The equation of state of the Hubbard model on a chain with triangles and three sites per cell

Spin-½ electrons move on an infinite one-dimensional lattice with sites A, B and C in each cell. Each cell's bonds, with the far end's cell offset in brackets, are of four types:
  α: A–B, B–A(1)
  β: A–C, C–A(1)
  γ: B–C
  δ: C–C(1)
Coordination numbers are 4 for A, 3 for B, and 5 for C.

  H = −Σ_bonds t T_ij + Σ_sites U d_i,

with T_ij = Σ_σ (c†_iσ c_jσ + h.c.), n_i = n_i↑ + n_i↓ and d_i = n_i↑ n_i↓. Here t = 1 and U = 3. Let e(n) be the ground-state energy per site at n electrons per site. What do bounds on it prove about the chemical potential, the charge gap at n = 1/3 and phase separation?

Bounds are rounded outwards (lower ones down, upper ones up), the lines' intercepts down and trial values Φ up. Percentages come from the printed numbers.

Lower bounds come from Anderson's argument. In a symmetry-averaged state equivalent terms have equal means, so one cell of H − μ Σ n_i has the same mean as any cluster operator h with the same total coefficient for each type of term. That mean is at least the lowest level of h over all particle numbers. The coefficients are optimized on the sites B0 C0 A1 C1, and then on B0 C0 A1 B1 C1 A2 B2 C2, there with T_ij and S_i·S_j allowed on further pairs (S_i the spin at i), in 5 s a point. Sites are named by position, so B1 is site B of cell 1. Upper bounds are from matrix-product states of bond dimension up to 56. The gap between the two is given relative to the energy that the upper bound gains over uncorrelated sites, filled at random so as to minimize just the on-site terms.

At n = 1/3, with sites numbered from 1 as listed, the coefficients on four sites, at μ = −3.54, round to
  h = −2 T_13 − 0.82 T_23 − 1.18 T_34 − T_12 − T_24 + 3 d_3 + 3 d_1 + 1.64 d_2 + 1.36 d_4 + 3.54 n_3 + 3.54 n_1 + 1.94 n_2 + 1.6 n_4.
With 0, 1, 2, … electrons the lowest levels are about 0.00, −0.420, −0.421, 2.21, 5.57, 9.43, 14.03, 21.56, 30.24. The proved minimum gives e ≥ [−0.4206 − 3.54]/3 ≥ −1.321.

The table's other lower bounds, including all those on 8 sites, come from separate certificates that are not shown. Unless stated otherwise, what follows uses the better lower bound in each row. Each certificate holds at every density, as a line of slope μ below e(n).
n | lower bound, 4 sites | lower bound, 8 sites | upper bound | uncorrelated sites | gap | the better bound's line
1/6 | −0.694 | −0.680 | −0.649 | 0 | 4.8% | −0.041 − 3.839n
1/3 | −1.321 | −1.184 | −1.123 | 0 | 5.4% | −0.523 − 1.984n
2/3 | −1.793 | −1.443 | −1.389 | 0 | 3.9% | −1.789 + 0.519n
1 | −1.472 | −1.062 | −0.941 | 0 | 13% | −2.932 + 1.87n
4/3 | −0.335 | −0.133 | −0.040 | 1.000 | 8.9% | −4.749 + 3.462n
5/3 | 1.235 | 1.278 | 1.323 | 2.000 | 6.6% | −6.739 + 4.81n
11/6 | 2.097 | 2.111 | 2.133 | 2.500 | 6.0% | −7.353 + 5.162n
Exactly, e(0) = 0 and e(2) = 3.

Since e is convex, its slopes on either side of n lie between those of any chords to a lower and a higher density. The best chords give:
  n = 1/6: μ ≥ (−0.680 − 0)/(1/6) ≥ −4.08 and μ ≤ (−1.123 + 0.680)/(1/6) ≤ −2.65
  n = 1/3: μ ≥ (−1.184 + 0.649)/(1/6) ≥ −3.21 and μ ≤ (−1.389 + 1.184)/(1/3) ≤ −0.61
  n = 2/3: μ ≥ (−1.443 + 1.123)/(1/3) ≥ −0.96 and μ ≤ (−0.941 + 1.443)/(1/3) ≤ 1.51
  n = 1: μ ≥ (−1.062 + 1.389)/(1/3) ≥ 0.98 and μ ≤ (−0.040 + 1.062)/(1/3) ≤ 3.07
  n = 4/3: μ ≥ (−0.133 + 0.941)/(1/3) ≥ 2.42 and μ ≤ (1.323 + 0.133)/(1/3) ≤ 4.37
  n = 5/3: μ ≥ (1.278 + 0.040)/(1/3) ≥ 3.95 and μ ≤ (2.133 − 1.278)/(1/6) ≤ 5.13
  n = 11/6: μ ≥ (2.111 − 1.323)/(1/6) ≥ 4.72 and μ ≤ (3 − 2.111)/(1/6) ≤ 5.34
The charge gap at n = 1/3, the jump of the slope, is at most −0.61 + 3.21 = 2.6. Chords cannot show that it is positive.

If two densities coexist, e is linear between them. That rules out these pairs, and any that enclose them:
  0 and 1/3: mixed with weights 1/2 and 1/2, they have energy at least −0.592, but e(1/6) ≤ −0.649;
  1/6 and 2/3: mixed with weights 2/3 and 1/3, they have energy at least −0.935, but e(1/3) ≤ −1.123;
  1/3 and 1: mixed with weights 1/2 and 1/2, they have energy at least −1.123, but e(2/3) ≤ −1.389;
  2/3 and 4/3: mixed with weights 1/2 and 1/2, they have energy at least −0.788, but e(1) ≤ −0.941;
  1 and 5/3: mixed with weights 1/2 and 1/2, they have energy at least 0.108, but e(4/3) ≤ −0.040;
  4/3 and 11/6: mixed with weights 1/3 and 2/3, they have energy at least 1.363, but e(5/3) ≤ 1.323;
  5/3 and 2: mixed with weights 1/2 and 1/2, they have energy at least 2.139, but e(11/6) ≤ 2.133.

At a given μ the density minimizes e − μn. A line a + sn and a trial value Φ of e − μn then require a + (s − μ)n ≤ Φ.
  At μ = −2 the state with n = 1/3 reaches −0.456, so n ≥ (−0.456 + 0.041)/(−3.839 + 2) ≥ 0.22 and n ≤ (−0.456 + 1.789)/(0.519 + 2) ≤ 0.53.
  At μ = 0 the state with n = 2/3 reaches −1.389, so n ≥ (−1.389 + 0.523)/(−1.984) ≥ 0.43 and n ≤ (−1.389 + 1.789)/0.519 ≤ 0.78.
  At μ = 1.5 the state with n = 1 reaches −2.441, so n ≥ (−2.441 + 1.789)/(0.519 − 1.5) ≥ 0.66 and n ≤ (−2.441 + 4.749)/(3.462 − 1.5) ≤ 1.18.
  At μ = 3.5 the state with n = 4/3 reaches −4.706, so n ≥ (−4.706 + 2.932)/(1.87 − 3.5) ≥ 1.08 and n ≤ (−4.706 + 6.739)/(4.81 − 3.5) ≤ 1.56.